Band bottom of a rhombohedral array of antidots with space group R3̄m

A particle in the infinite continuum has H = −∇²/(4π²) + V. The cell is spanned by two unit vectors 120° apart and a perpendicular one of length 3, with extra translations (2/3, 1/3, 1/3) and (1/3, 2/3, 2/3). With centres in fractional coordinates, V = 0.6 in a ball of radius 0.35 centred at (0, 0, 0); and V = 0 elsewhere. Bound its least energy E₀.

Bounds are rounded outwards (lower ones down, upper ones up), and each term in a sum's upper bound is rounded up. Percentage widths come from the printed numbers.

The balls fill f = 3×(4π/3)×0.35³/(3×√3/2) ≈ 0.207378 of the cell. So ⟨V⟩ ≈ 0.124427, its variance is σ² ≈ 0.05917, and 0 ≤ E₀ ≤ 0.1245. Wave vectors are listed in the reciprocal basis, so exp(2πi G·r) is periodic for integers G = (h, j, l) with j + l − h divisible by 3, and |G|² = (4/3)[h² + hj + j² + (1/12)l²]. The ground state is periodic, and every wave but the constant has kinetic energy t = |G|² ≥ 1. Temple's bound is ⟨V⟩ − σ²/(1 − ⟨V⟩) ≥ 0.0568. Capping all those t at 1 lowers H to 1 + V minus the projector on the constant. So E is a lower bound if 1 + V − E is positive, with harmonic mean at least 1. At E = 0.0819 that mean is 1/(0.207378/1.5181 + 0.792622/0.9181) ≈ 1.00007.

The Fourier coefficients are V(G) = V f F S, where F = 3(sin x − x cos x)/x³ at x = 2π|G| × radius, and S is the mean of exp(−2πi G·r) over the centres. Let w sum |V(G)|² over a set of equivalent G, so that by Parseval the w total σ². Off the constant, H ≥ t, so by the Schur complement any E below 1 with Σ w/(t − E) ≤ ⟨V⟩ − E is a lower bound. Try E = 0.0876, with F and w calculated from unrounded values:

G | count | t | x | F | S | w | w/(t − 0.0876) ≤
(0, 0, 3) | 2 | 1 | 2.20 | 0.593 | 1 | 0.01088 | 0.01193
(1, 0, 1) | 6 | 13/9 | 2.64 | 0.455 | 1 | 0.01922 | 0.01417
(0, 1, 2) | 6 | 16/9 | 2.93 | 0.366 | 1 | 0.01245 | 0.00737
(1, 0, 4) | 6 | 28/9 | 3.88 | 0.113 | 1 | 0.00119 | 0.00040
(1, 1, 0) | 6 | 4 | 4.40 | 0.014 | 1 | 1.92×10⁻⁵ | 0.00001
(0, 0, 6) | 2 | 4 | 4.40 | 0.014 | 1 | 6.41×10⁻⁶ | 0.00001
(0, 1, 5) | 6 | 37/9 | 4.46 | 0.005 | 1 | 2.40×10⁻⁶ | 0.00001
(1, 1, 3) | 12 | 5 | 4.92 | −0.050 | 1 | 0.000464 | 0.00010

The remaining 0.01494, or 25% of σ², has t ≥ 49/9 and adds at most 0.00279. The total, 0.03679, is under ⟨V⟩ − E ≥ 0.03682, so E₀ ≥ 0.0876, which beats 0.0819.

Now keep all waves below t = Λ, and write [g] for a function's matrix in them. Schur's bound subtracts ([V²] − [V]²)/(Λ − E) from [V]. Capping the kinetic energy at Λ replaces [V] by [1/(Λ + V − E)]⁻¹ − Λ + E, since a positive g is at least [1/g]⁻¹. Either way, E is a lower bound if t plus that matrix has no eigenvalue below E.

waves | Λ | Ritz (upper) | Schur | capped | width/(⟨V⟩ − E₀) | time
1 | 1 | 0.125 | 0.061 | 0.081 | 165% | 3 ms
15 | 28/9 | 0.0989 | 0.0943 | 0.0948 | 15% | 4 ms
53 | 52/9 | 0.0985 | 0.0964 | 0.0965 | 7.5% | 7 ms
139 | 12 | 0.09796 | 0.09732 | 0.09734 | 2.3% | 21 ms
405 | 208/9 | 0.09784 | 0.09760 | 0.09760 | 0.90% | 0.2 s
1009 | 385/9 | 0.097794 | 0.097697 | 0.097697 | 0.36% | 2.3 s

So 0.097697 ≤ E₀ ≤ 0.097794. From 139 waves on, the width falls about as Λ^−1.5. The Ritz state has kinetic energy 0.021, and 13% of its weight in the balls, which fill 21%.

Second-order perturbation theory has Σw/t ≈ 0.01088 + 0.01331 + 0.00700 + 0.00038 + 5×10⁻⁶ + 2×10⁻⁶ + 6×10⁻⁷ + 0.00009, plus at most 0.00275. Its energy, in [0.0900, 0.0928], is provably too low.

At other strengths:

V scaled by | ⟨V⟩ | capped, one wave | E₀ from 405 waves
−1 | −0.1244 | −0.2055 | [−0.16468, −0.16432]
0.25 | 0.0311 | 0.0277 | [0.02915, 0.02918]
1 | 0.1244 | 0.0819 | [0.09760, 0.09784]
4 | 0.4977 | 0.1532 | [0.2333, 0.2355]